Beyond T2 with three-electron density matrices: SbN at 2.6 Å, (10e, 8o)

The bond is stretched from 1.82 to 2.6 Å. H is the Coulomb Hamiltonian of 10 electrons in the 8 natural orbitals of a ¹A₁ CASSCF/def2-SVP (core potential on Sb) solution, with 10 inner orbitals (5 a₁, 1 a₂, 2 b₁, 2 b₂) kept full. This finite model is defined by its integrals in double precision, and its lower bounds say nothing about the continuum.

Orbitals (C2v labels; main atomic weights):
1 (a₁): mainly s (σ); N 2s 52%, Sb 5s 47%
2 (a₁): mainly s (σ); Sb 5s 50%, N 2s 46%
3 (a₁): σ; N 2p 57%, Sb 5p 42%
4 (b₁), 5 (b₂): π; N 2p 51%, Sb 5p 49%
6 (b₁), 7 (b₂): π*; Sb 5p 51%, N 2p 49%
8 (a₁): σ*; Sb 5p 54%, N 2p 42%

The determinant Φ with occupations |22222000⟩ lies at −293.2812 hartree. E is H's lowest singlet eigenvalue, in millihartree (mEh) from there, and −E will be called the correlation energy. How much of the gap that the two-electron conditions leave do the four three-electron conditions close, and which of them matter?

Energy bounds are rounded outwards (lower ones down, upper ones up). The gaps and percentages that follow come from the printed numbers, except the last sentence's shares, which are rounded to add up to 100%.

⟨H⟩ is linear in the one- and two-electron density matrices (the moments), so its minimum under conditions that every state obeys is a lower bound, here certified in interval arithmetic. The minimizing moments are called the optimum. With annihilators a, occupations n = a†a and their total N, ⟨B†B⟩ ≥ 0 for any linear combination B of monomials aa (D), a†a† (Q) or a†a (G). For aaa (T1) or a†aa (T2), the three-electron terms cancel in ⟨B†B + BB†⟩ ≥ 0. The moments are spin-invariant, and obey the sum rules ⟨X(N − 10)⟩ = ⟨XS_z⟩ = 0 for X = 1 or a†a.

Full CI (328 ¹A₁ functions) gives a state Ψ with the leading weights |22222000⟩ 0.368, |22211110⟩ 0.135, |22202200⟩ 0.120, |22220020⟩ 0.120, |22200220⟩ 0.053, |22112101⟩ 0.038. With such a weight, Φ may lie well above the Hartree–Fock determinant, which would make relative gaps look smaller. Ψ proves E ≤ −342.651 and is numerically exact, so a lower bound's gap to that is its own slack. With two-electron moments alone:
conditions | E ≥ | gap | gap over −E | seconds
DQG | −357.33 | 14.679 | 4.3% | 0.2
DQG+T1 | −351.89 | 9.239 | 2.7% | 0.3
DQG+T1+T2 | −345.34 | 2.689 | 0.78% | 1.9

T1 and T2 each ask only that a sum of two squares be positive. With three-electron moments as further unknowns, each square can be held positive alone: ⟨B†B⟩ ≥ 0 for B of type aaa (D3) and a†a†a† (Q3), which add up to T1, and a†aa (E3) and a†a†a (F3), which add up to T2. The sum rules, now also with X = a†a†aa, tie the 120 electron triples to the 45 pairs. The unknowns grow from 352 to 4,488, and the new conditions are matrices of these sizes, by spatial symmetry.
operators | a₁ | a₂ | b₁ | b₂
D3, Q3, spin 1/2 | 52 | 32 | 42 | 42
D3, Q3, spin 3/2 | 12 | 16 | 14 | 14
E3, F3, spin 1/2 | 160 | 96 | 128 | 128
E3, F3, spin 3/2 | 64 | 48 | 56 | 56

Each line below adds some of them to DQG+T1+T2. An eigenvalue is the least value of a condition's mean square over B with coefficients of norm 1, and the last column has those below −10⁻⁵ of the conditions left out, at the optimum found. That optimum is uncertified. Its three-electron moments do not enter ⟨H⟩ and need not be unique, so one violated inequality can sometimes be mended at no cost, even where the whole condition cannot.
added | E ≥ | gap over −E | share of the DQG+T1+T2 gap closed | seconds | eigenvalues
D3 and Q3 | −345.31 | 0.78% | 1.1% | 47 | E3 −0.029, F3 −0.030
E3 | −343.838 | 0.35% | 56% | 54 | D3 −0.00002, Q3 −0.0024, F3 −0.0040
F3 | −343.183 | 0.16% | 80% | 55 | D3 −0.00017, Q3 −0.00017, E3 −0.0016
E3 and F3 | −343.065 | 0.12% | 85% | 62 | Q3 −0.00011
all four | −343.049 | 0.12% | 85% | 73 | –

With D3 and Q3, the optimum violates F3, for example on orbitals 6, 7 [π*] and 8 [σ*]. Take B₁ = a†₆↑a†₇↑a₇↓ and B₂ = a†₆↑a†₈↑a₈↓.
rounded mean of | Ψ | optimum
B₁†B₁ = (1−n₆↑)(1−n₇↑)n₇↓ = n₇↓ − n₆↑n₇↓ − n₇↑n₇↓ + n₆↑n₇↑n₇↓ | 0.027 | 0.019
B₂†B₂ = (1−n₆↑)(1−n₈↑)n₈↓ | 0.020 | 0.016
B₁†B₂ = (1−n₆↑)a†₇↓a†₈↑a₈↓a₇↑ | −0.018 | −0.023
In the last column the cross term's size exceeds the Cauchy–Schwarz limit √(0.019×0.016) = 0.017. For B = B₁ + B₂, ⟨B†B⟩ = 0.019 + 0.016 − 2×0.023 = −0.011, against 0.011 in Ψ. T2 lets this pass, because the optimum's ⟨BB†⟩ is about 0.028, which makes up for it. Imposing this 2×2 block alone gains next to nothing.

With E3, the optimum violates F3, for example on orbitals 1, 2 [mainly s (σ)] and 3 [σ]. Take B₁ = a†₂↓a†₃↑a₁↓ and B₂ = a†₁↑a†₃↑a₂↑.
rounded mean of | Ψ | optimum
B₁†B₁ = n₁↓(1−n₂↓)(1−n₃↑) = n₁↓ − n₁↓n₂↓ − n₁↓n₃↑ + n₁↓n₂↓n₃↑ | 0.00018 | −0.00005
B₂†B₂ = (1−n₁↑)n₂↑(1−n₃↑) | 0.00004 | −0.00009
B₁†B₂ = (1−n₃↑)a†₁↑a†₁↓a₂↓a₂↑ | 0.00000 | −0.00028
The last column's −0.00009 for B₂ is already impossible, and the cross term makes it worse. For B = B₁ + B₂, ⟨B†B⟩ = −0.00005 − 0.00009 − 2×0.00028 = −0.00070, against 0.00022 in Ψ. T2 lets this pass, because the optimum's ⟨BB†⟩ is about 0.0065, which makes up for it. Imposing this 2×2 block alone gives E ≥ −343.836, closing 0.2% of the gap of that rung.

The optima can be compared with Ψ. In this selection, n with no arrow counts both spins, and S is an orbital's spin.
rounded mean of | Ψ | all four | DQG+T1+T2 | DQG
n₁ | 1.998 | 1.998 | 1.998 | 1.994
n₂ | 1.996 | 1.995 | 1.995 | 1.989
n₃ | 1.712 | 1.713 | 1.713 | 1.736
n₄, n₅ | 1.348 | 1.355 | 1.377 | 1.373
n₆, n₇ | 0.653 | 0.647 | 0.625 | 0.635
n₈ | 0.291 | 0.291 | 0.290 | 0.264
a†₆↑a†₆↓a₄↓a₄↑ | −0.351 | −0.351 | −0.348 | −0.329
a†₈↑a†₈↓a₃↓a₃↑ | −0.255 | −0.255 | −0.252 | −0.263
a†₈↑a†₈↓a₂↓a₂↑ | −0.026 | −0.027 | −0.028 | −0.040
S₄·S₅ | −0.091 | −0.092 | −0.090 | −0.101
S₄·S₇ | −0.059 | −0.056 | −0.052 | −0.110

So −343.049 ≤ E ≤ −342.651. The three-electron conditions divide the gap by about 2.689/0.398 = 6.8, for 38 times the run time. What is left is the sum of the certificate's squares in Ψ. In the one found, before rounding, F3 holds 68%, E3 holds 26% and Q3 holds 6%.